An electron in a tetragonal nanocrystal with 16 facets

In nm, the crystal is cut out by x + z ≤ 5 and 2x + z ≤ 8, with their images under all sign changes and the exchange of x and y. Bound the lowest eigenvalue λ of the continuum −∇² with hard walls, and the confinement energy 38.1λ/m meV for an effective mass of m = 0.067 electron masses.

Bounds are rounded outwards (lower ones down, upper ones up). Gaps, percentages and energies in meV come from the printed bounds.

facet | copies | corners | area | distance from (0, 0, 0) | copies×area/distance
x + z = 5 | 8 | (3, −3, 2), (3, 3, 2), (0, 0, 5) | 9√2 | 5√2/2 | 144/5
2x + z = 8 | 8 | (4, −4, 0), (4, 4, 0), (3, 3, 2), (3, −3, 2) | 7√5 | 8√5/5 | 35

The volume is 120 + 448/3 = 808/3, and a ball of that volume has a lower level (Faber–Krahn), so λ ≥ 0.6149. A trial state that is constant on scaled copies of the surface gives λ ≤ π²Σ(area/distance)/(3×volume) ≈ π²×63.800/(3×269.33), at most 0.7794.

The section at height z or −z has the area S = 64 − 16z + z² for 0 ≤ z ≤ 2 and 100 − 40z + 4z² for 2 ≤ z ≤ 5. By Faber–Krahn in the plane it costs at least V = (2.4048255…)²π/S, so the lowest level of −f″ + Vf is a lower bound. With each slab's least V, integrate −f″ + Vf = 0.549f downwards from f(5) = 0:

down to z | largest S | V ≥ | −f′/f
4.75 | 0.2500 | 72.6 | 8.74
4.5 | 1.000 | 18.1 | 4.57
4.25 | 2.250 | 8.07 | 3.11
4 | 4.000 | 4.54 | 2.35
3.75 | 6.250 | 2.90 | 1.86
3.5 | 9.000 | 2.01 | 1.53
3.25 | 12.25 | 1.48 | 1.28
3 | 16.00 | 1.13 | 1.08
2.75 | 20.25 | 0.897 | 0.920
2.5 | 25.00 | 0.726 | 0.784
2.25 | 30.25 | 0.600 | 0.666
2 | 36.00 | 0.504 | 0.562
1.75 | 39.06 | 0.465 | 0.474
1.5 | 42.25 | 0.430 | 0.397
1.25 | 45.56 | 0.398 | 0.327
1 | 49.00 | 0.370 | 0.260
0.75 | 52.56 | 0.345 | 0.196
0.5 | 56.25 | 0.322 | 0.133
0.25 | 60.06 | 0.302 | 0.068
0 | 64.00 | 0.283 | 0.0014

With no node and f still growing at the middle, λ ≥ 0.549. Among states even under x → −x, y → −y and z → −z, Liu's Crouzeix–Raviart bound (8104 faces) puts the first two levels above 0.630 and 1.79. Given the second, Lehmann–Goerisch turns each Ritz upper bound into a lower one, here with polynomials on 52 tetrahedra:

degree | functions | lower | upper | gap/upper | time
2 | 77 | 0.657 | 0.670 | 1.9% | 10 ms
3 | 250 | 0.66169 | 0.66231 | 0.094% | 30 ms
4 | 582 | 0.66189 | 0.66203 | 0.021% | 50 ms
6 | 1931 | 0.661948 | 0.661969 | 0.0032% | 0.3 s

With 0.661948 ≤ λ ≤ 0.661969, the energy is 376.421 to 376.434 meV, of which Faber–Krahn proves 93% and the slices 83%. The lowest level that is odd under x → −x lies in [1.31782, 1.31821], by the same method, so it is 372.95 to 373.19 meV higher. The lowest level that is odd under z → −z lies in [1.38234, 1.38273], by the same method, so it is 409.64 to 409.88 meV higher.